Sobolev-type inequalities for a Coulomb-plus-quartic potential on the half-line

(a) A particle on the half-line x > 0, with ψ(0) = 0, has H = −d²/dx² + V with V = 4x⁴ − 4/x (ħ²/2m = 1). E₀ is its lowest energy. Bound E₀ from below by integrals over the classically allowed region.
(b) As in (a), with V = 4x⁴ − 6/x.
(c) As in (a), with V = 4x⁴ − 16/x.

Bounds are rounded outwards (lower ones down, upper ones up), and integrals are rounded up. Gaps and percentages come from the rounded numbers as printed.

(a) Writing ψ = xf(x) makes f a radial function in 3 dimensions, with ∇²f = f″ + 2f′/x and weight x².

On the line, a well −v binds with energy at most κ², where κ^(2p − 1) = Cₚ∫vᵖ, C₁ = 1/2, C₂ = 3/16 and C₃ = 5/36 (Keller's sharp form of Sobolev's inequality). In the variable ln x, H ≥ μ says that the well x²(μ − V) binds with κ ≤ 1/2. V increases, so for μ = V(R) it is enough that Cₚ∫x^(2p − 1)(μ − V)ᵖ dx over (0, R) is at most (1/2)^(2p − 1).

With x = Rs, μ − V = a(1 − s⁴) + b(1/s − 1), where a = 4R⁴ and b = 4/R. Let Iₚ = ∫x^(2p − 1)(μ − V)ᵖ over (0, R).

I₁ = R²(a/3 + b/2) = 4R⁶/3 + 2R. At R = 0.48, with each term rounded up, that is at most 0.0164 + 0.96 = 0.9764, within the allowed 1, so E₀ ≥ 4·0.48⁴ − 4/0.48 > −8.13.

I₂ = R⁴(a²/12 + 11ab/84 + b²/12) = 4R¹²/3 + 44R⁷/21 + 4R²/3. At R = 0.64, with each term rounded up, that is at most 0.0063 + 0.0922 + 0.5462 = 0.6447, within the allowed 2/3, so E₀ ≥ 4·0.64⁴ − 4/0.64 > −5.58.

I₃ = R⁶(8a³/315 + 68a²b/1365 + ab²/24 + b³/60) = 512R¹⁸/315 + 4352R¹³/1365 + 8R⁸/3 + 16R³/15. At R = 0.55, with each term rounded up, that is at most 0.0001 + 0.0014 + 0.0224 + 0.1775 = 0.2014, within the allowed 9/40, so E₀ ≥ 4·0.55⁴ − 4/0.55 > −6.91.

Upper bound. The mean energy of any trial state is at least E₀. The state f = e^(−a²x²/2) has ⟨xⁿ⁺²⟩/⟨xⁿ⟩ = (n + 3)/(2a²) and ⟨x⟩ = 2/(√π·a), and kinetic energy 3a²/2. So ⟨H⟩ = 3a²/2 + 15/a⁴ − 8a/√π, which has a minimum near a = 2.05, and a = 2 gives E₀ ≤ 6 + 15/16 − 16/√π = 111/16 − 16/√π < −2.08.

A more flexible state does better. Take f = (1 + 4x)φ with φ = e^(−4x), so that f′/φ = −16x. Averaging over the normalized φ², ⟨xⁿ⁺¹⟩/⟨xⁿ⟩ = (n + 3)/8, so ⟨1/x⟩ = 4, ⟨x⟩ = 3/8, ⟨x²⟩ = 3/16, ⟨x⁴⟩ = 45/512, ⟨x⁵⟩ = 315/4096 and ⟨x⁶⟩ = 315/4096. Then
  norm = ⟨16x² + 8x + 1⟩ = 3 + 3 + 1 = 7
  kinetic = ⟨256x²⟩ = 48
  potential = ⟨64x⁶ + 32x⁵ + 4x⁴ − 64x − 32 − 4/x⟩ = 315/64 + 315/128 + 45/128 − 24 − 32 − 16 = −4113/64
and E₀ ≤ (48 − 4113/64)/7 = −1041/448 < −2.32.

So −5.58 ≤ E₀ ≤ −2.32, a gap of 47% of the kinetic energy (6.98). Numerically (uncertified) E₀ ≈ −2.498. On the same scale the lower bounds −8.13, −5.58 and −6.91 miss it by 81%, 44% and 63%, and the upper bounds −2.08 and −2.32 by 6.0% and 2.6%.

(b) With x = Rs, μ − V = a(1 − s⁴) + b(1/s − 1), where a = 4R⁴ and b = 6/R.

I₁ = R²(a/3 + b/2) = 4R⁶/3 + 3R. At R = 0.33, with each term rounded up, that is at most 0.0018 + 0.99 = 0.9918, within the allowed 1, so E₀ ≥ 4·0.33⁴ − 6/0.33 > −18.14.

I₂ = R⁴(a²/12 + 11ab/84 + b²/12) = 4R¹²/3 + 22R⁷/7 + 3R². At R = 0.45, with each term rounded up, that is at most 0.0001 + 0.0118 + 0.6075 = 0.6194, within the allowed 2/3, so E₀ ≥ 4·0.45⁴ − 6/0.45 > −13.17.

I₃ = R⁶(8a³/315 + 68a²b/1365 + ab²/24 + b³/60) = 512R¹⁸/315 + 2176R¹³/455 + 6R⁸ + 18R³/5. At R = 0.39, with each term rounded up, that is at most 0.0001 + 0.0001 + 0.0033 + 0.2136 = 0.2171, within the allowed 9/40, so E₀ ≥ 4·0.39⁴ − 6/0.39 > −15.30.

Upper bound. The state f = e^(−ax) has ⟨xⁿ⁺¹⟩/⟨xⁿ⟩ = (n + 3)/(2a), and kinetic energy a². So ⟨H⟩ = a² + 90/a⁴ − 6a, which has a minimum near a = 3.40, and a = 7/2 gives E₀ ≤ 49/4 + 1440/2401 − 21 = −78275/9604 < −8.15.

So −13.17 ≤ E₀ ≤ −8.15, a gap of 46% of the kinetic energy (10.8). Numerically (uncertified) E₀ ≈ −8.339. On the same scale the lower bounds −18.14, −13.17 and −15.30 miss it by 91%, 45% and 64%, and the upper by 1.8%.

(c) With x = Rs, μ − V = a(1 − s⁴) + b(1/s − 1), where a = 4R⁴ and b = 16/R.

I₁ = R²(a/3 + b/2) = 4R⁶/3 + 8R. At R = 0.1225, with each term rounded up, that is at most 0.0001 + 0.98 = 0.9801, within the allowed 1, so E₀ ≥ 4·0.1225⁴ − 16/0.1225 > −130.612.

I₂ = R⁴(a²/12 + 11ab/84 + b²/12) = 4R¹²/3 + 176R⁷/21 + 64R²/3. At R = 0.175, with each term rounded up, that is at most 0.0001 + 0.0001 + 0.6534 = 0.6536, within the allowed 2/3, so E₀ ≥ 4·0.175⁴ − 16/0.175 > −91.425.

I₃ = R⁶(8a³/315 + 68a²b/1365 + ab²/24 + b³/60) = 512R¹⁸/315 + 17408R¹³/1365 + 128R⁸/3 + 1024R³/15. At R = 0.1475, with each term rounded up, that is at most 0.0001 + 0.0001 + 0.0001 + 0.2191 = 0.2194, within the allowed 9/40, so E₀ ≥ 4·0.1475⁴ − 16/0.1475 > −108.473.

Upper bound. The state f = e^(−ax) has ⟨xⁿ⁺¹⟩/⟨xⁿ⟩ = (n + 3)/(2a), and kinetic energy a². So ⟨H⟩ = a² + 90/a⁴ − 16a, which has a minimum near a = 8.01, and a = 8 gives E₀ ≤ 64 + 45/2048 − 128 < −63.978.

So −91.425 ≤ E₀ ≤ −63.978, a gap of 43% of the kinetic energy (64.1). Numerically (uncertified) E₀ ≈ −63.9782. On the same scale the lower bounds −130.612, −91.425 and −108.473 miss it by 104%, 43% and 69%, and the upper by 0.00031%.